Three electrons in a quartic double well, in one dimension

Three electrons (ħ = m = 1) move in the continuum on the whole line, in the potential v(x) = 0.02x⁴ − 0.08x² + 0.05x. They have the softened Coulomb repulsion w(r) = 1/√(r² + 0.0625). E is the lowest doublet, and E′ the lowest quartet.

Bounds, including those on v, orbital energies and Onsager's cost, are rounded outwards (lower ones down, upper ones up); a tiny safety margin can shift even round values. Gaps come from the printed numbers.

Cutting the line at ±6 with Neumann conditions can only lower E, and v ≥ 22.739 outside. With one, two or three electrons out there, their repulsion dropped and the rest bounded as below, the energy is at least 0.889 + 22.739 = 23.628, 0.072 + 2 × 22.739 = 45.550 or 3 × 22.739 = 68.217. So a lower bound for |x| < 6 holds on the whole line, up to 23.628.

Inside the cuts, orbitals 1 to 5 have energies of at least 0.072, 0.420, 0.967, 1.610, 2.334. Dropping w gives E ≥ 2 × 0.072 + 0.420 = 0.564.

Onsager: w is positive definite, so the three electrons with countercharges 0.5, 0.6 and 0.6 at −2, −0.25 and 2 have energy ≥ 0, self-terms included. In place of their repulsion, v gains 0.5w(|x + 2|) + 0.6w(|x + 0.25|) + 0.6w(|x − 2|), at a cost of ½(3 + 0.5² + 0.6² + 0.6²)w(0) + 0.3w(1.75) + 0.36w(2.25) + 0.3w(4) ≤ 8.344. The new levels inside the cuts give E ≥ 2 × 1.785 + 2.012 − 8.344 = −2.762, worse than dropping w.

A preliminary trial state gives E ≤ 2.69. Bazley's inequality w ≥ P[P(w + c)⁻¹P]⁻¹P − c holds for any projection P and shift c > 0. If P keeps the orbital products with energy under the cutoff 2.69 + 3c, all others stay at or above 2.69, and a finite matrix gives the bound. Projected singly, the pairs in the orbitals (1,1,2), even or odd under exchange, would trade means for harmonic means:
pair | number | ⟨w⟩ | 1/⟨1/(w + 0.02)⟩ − 0.02
(1,1) even | 1 | 1.263 | 0.732
(1,2) odd | 1.5 | 0.955 − 0.476 ≈ 0.479 | 0.394
(1,2) even | 0.5 | 0.955 + 0.476 ≈ 1.431 | 0.857
First order is about 0.564 + 1.263 + 1.5 × 0.479 + 0.5 × 1.431 ≈ 3.261. The cutoff 2.75 keeps 15 doublets and gives 2.568. The best trial state's main configurations in the first eight orbitals have these uncertified weights.
orbitals | energy | in that matrix's lowest state | in the best trial state
(1,1,2) | 2 × 0.072 + 0.420 = 0.564 | 0.7706 | 0.6765
(1,2,3) | 0.072 + 0.420 + 0.967 = 1.459 | 0.1275 | 0.1362
(1,1,4) | 2 × 0.072 + 1.610 = 1.754 | 0.0420 | 0.0621
(2,3,3) | 0.420 + 2 × 0.967 = 2.354 | 0.0206 | 0.0406
(1,3,4) | 0.072 + 0.967 + 1.610 = 2.649 | 0.0108 | 0.0195
(1,1,3) | 2 × 0.072 + 0.967 = 1.111 | 0.0219 | 0.0174
(1,2,5) | 0.072 + 0.420 + 2.334 = 2.826 | left out | 0.0134
all others | – | 0.0066 | 0.0343

Rayleigh–Ritz with walls at ±6 gives upper bounds, and gaps are relative to w's effect, 2.11.
c | cutoff | Neumann states | lower | upper | gap | time
0.02 | 2.75 | 15 | 2.56 | 2.78 | 10% | 30 ms
0.5 | 4.19 | 37 | 2.635 | 2.692 | 2.7% | 30 ms
1.5 | 7.19 | 107 | 2.660 | 2.681 | 1.0% | 40 ms
3 | 11.69 | 306 | 2.6691 | 2.6771 | 0.38% | 90 ms
7 | 23.69 | 1399 | 2.6738 | 2.6754 | 0.076% | 1.2 s
At the fixed cutoff 11.69, c = 0.15 gives 2.6563, c = 1.5 gives 2.6656, c = 3 gives 2.6691 and c = 3.3 gives only the omitted states' 11.69 − 3 × 3.3 = 1.79. Altogether 2.6738 ≤ E ≤ 2.6754.

The same method encloses the other state.
state | bound without w (inside the cuts) | main orbitals and weight | lower | upper | minus E
lowest quartet | 1.459 | (1,2,3), 94% | 2.91119 | 2.91138 | [0.23579, 0.23758]

Other repulsions give:
w | E | E′ − E
0.1/√(r² + 0.0625) | [0.82661, 0.82687] | [0.78790, 0.78819]
0.25/√(r² + 0.0625) | [1.1939, 1.1951] | [0.64693, 0.64821]
0.5/√(r² + 0.0625) | [1.7454, 1.7480] | [0.46198, 0.46480]
1.5/√(r² + 0.0625) | [3.4454, 3.4505] | [0.12326, 0.12891]